Barta's bound for the XXZ model on a polyhedron of 10 quadrilaterals and 4 hexagons

For 20 spins 1/2, H = Σ (SᵢˣSⱼˣ + SᵢʸSⱼʸ + 2 SᵢᶻSⱼᶻ) over 32 bonds: the path 1–2–…–20, 1–8, 1–20, 2–5, 3–20, 4–19, 6–19, 7–12, 9–16, 10–15, 11–14, 13–16, 13–18, 17–20. Bound the lowest energy E with total Sᶻ = 0, and the step from E to the lowest energy with Sᶻ = 1.

Bounds are rounded outwards (lower ones down, upper ones up) unless marked “about”, and the stars' minima are rounded down. Errors and the step's range come from the printed bounds.

Rotating the sublattice {1,3,5,7,9,11,13,15,17,19} by π about z (Marshall) makes every exchange element −1/2, so E ≥ min Hψ/ψ for any ψ > 0 on the 184,756 configurations with 10 spins down. If a counts antiparallel bonds, ψ = 1 has Hψ/ψ = 16 − 1.5a. As a is at most 32 and averages 32×2×10×10/(20×19) = 320/19, −32 ≤ E ≤ −9.263.

Take ψ = tᵃ with t = 1.44. Exchanging an antiparallel bond's spins adds −½t^(the change in a) to the diagonal energy. The worst configuration at 14 of the 25 values of a:
a | configurations | down spins of the worst | Hψ/ψ
32 | 2 | {1,3,5,7,9,11,13,15,17,19} | −16 − ½(18t⁻⁴ + 12t⁻⁵ + 2t⁻⁶) ≥ −19.175
27 | 40 | {1,3,4,5,7,9,11,13,15,17} | −11 − ½(t⁵ + 1 + t⁻¹ + 4t⁻² + 3t⁻³ + 11t⁻⁴ + 5t⁻⁵ + t⁻⁶) ≥ −18.149
25 | 280 | {1,4,5,7,9,11,13,15,17,18} | −9 − ½(t³ + t² + 2t + 2 + t⁻¹ + 2t⁻² + 3t⁻³ + 11t⁻⁴ + 2t⁻⁵) ≥ −16.743
23 | 1824 | {1,2,5,6,7,9,11,13,15,17} | −7 − ½(t⁵ + 2t⁴ + t + t⁻¹ + 4t⁻² + t⁻³ + 7t⁻⁴ + 5t⁻⁵ + t⁻⁶) ≥ −17.869
21 | 7864 | {1,3,5,6,7,9,11,15,16,17} | −5 − ½(t⁶ + t⁵ + t² + 3 + t⁻¹ + 8t⁻² + 2t⁻³ + 4t⁻⁴) ≥ −18.167
20 | 13,324 | {2,4,6,8,10,12,13,14,18,19} | −4 − ½(2t⁶ + t⁴ + 2 + 12t⁻² + 3t⁻⁴) ≥ −19.309
19 | 19,248 | {2,3,4,6,7,9,11,15,16,17} | −3 − ½(t⁶ + t³ + 2t² + 3t + 4 + 7t⁻² + t⁻⁴) ≥ −16.989
17 | 27,888 | {1,2,5,6,7,9,11,15,16,17} | −1 − ½(t⁶ + t⁵ + 2t⁴ + t² + 2t + 2 + 7t⁻² + t⁻⁴) ≥ −18.135
15 | 22,016 | {2,3,4,6,7,9,10,15,16,17} | 1 − ½(t⁶ + 2t⁴ + t³ + 4t² + 3t + 1 + 3t⁻²) ≥ −16.782
13 | 9616 | {1,2,5,6,7,9,10,15,16,17} | 3 − ½(t⁶ + t⁵ + 4t⁴ + 2t² + 2t + 1 + 2t⁻²) ≥ −17.650
11 | 2472 | {2,5…10,15,16,17} | 5 − ½(t⁶ + t⁵ + 4t⁴ + t³ + 3t² + 1) ≥ −16.257
9 | 248 | {1,2,5,6,7,8,11,12,13,14} | 7 − ½(2t⁵ + 6t⁴ + t³) ≥ −13.585
7 | 24 | {7…12,14,15,16,17} | 9 − ½(2t⁴ + t³ + 2t² + 2t) ≥ −0.307
4 | 4 | {7…16} | 12 − ½(2t⁵ + 2t⁴) ≥ 1.508
The other values of a give at least −18.782, so E ≥ −19.309. Raising t worsens the row a = 20, and lowering it a = 32. Numerically, those values of a hold 0.18% and 64% of the true state's weight.

For comparison, a star of d bonds with Sᶻ = m has its lowest level at −Δ/4 − ½√((d+1)²/4 + (Δ² − 1)m²) if |m| ≤ (d − 1)/2, where Δ = 2 is the zz coupling. Its polarized states, at Δd/4, lie higher. H is the sum of the stars of 3 and 4 bonds around {1,3,5,7,9,11,13,15,17,19}, with the minima −0.5 − ½√(2² + 3×1²) and −0.5 − ½√(2.5² + 3×1.5²), so E ≥ −8×1.823 − 2×2.303 = −19.19.

The eigenvector certifies −17.81319 ≤ E ≤ −17.81318. Barta's and Rayleigh's bounds, each optimized, with parameters counted after symmetry and errors relative to that upper end:
  tᵃ (1 parameter, 0.5 s): −19.202 (7.8%) and −17.184 (3.5%)
  a factor per bond (11 parameters, 0.7 s): −18.864 (5.9%) and −17.245 (3.2%)
  + pairs at distance 2 (25 parameters, 2 s): −18.263 (2.5%) and −17.344 (2.6%)
  + all pairs (50 parameters, 5 s): −18.084 (1.5%) and −17.565 (1.4%)
Rayleigh's best t is about 1.850, and at its unrounded value Barta's bound is about −67.4.

With 9 spins down, such functions give [−16.528, −15.368]. So by them alone the step lies between −16.528 + 17.565 = 1.037 and −15.368 + 18.084 = 2.716. That sector's eigenvector certifies [−15.56696, −15.56695], and the two eigenvectors narrow the difference to [2.24622, 2.24624].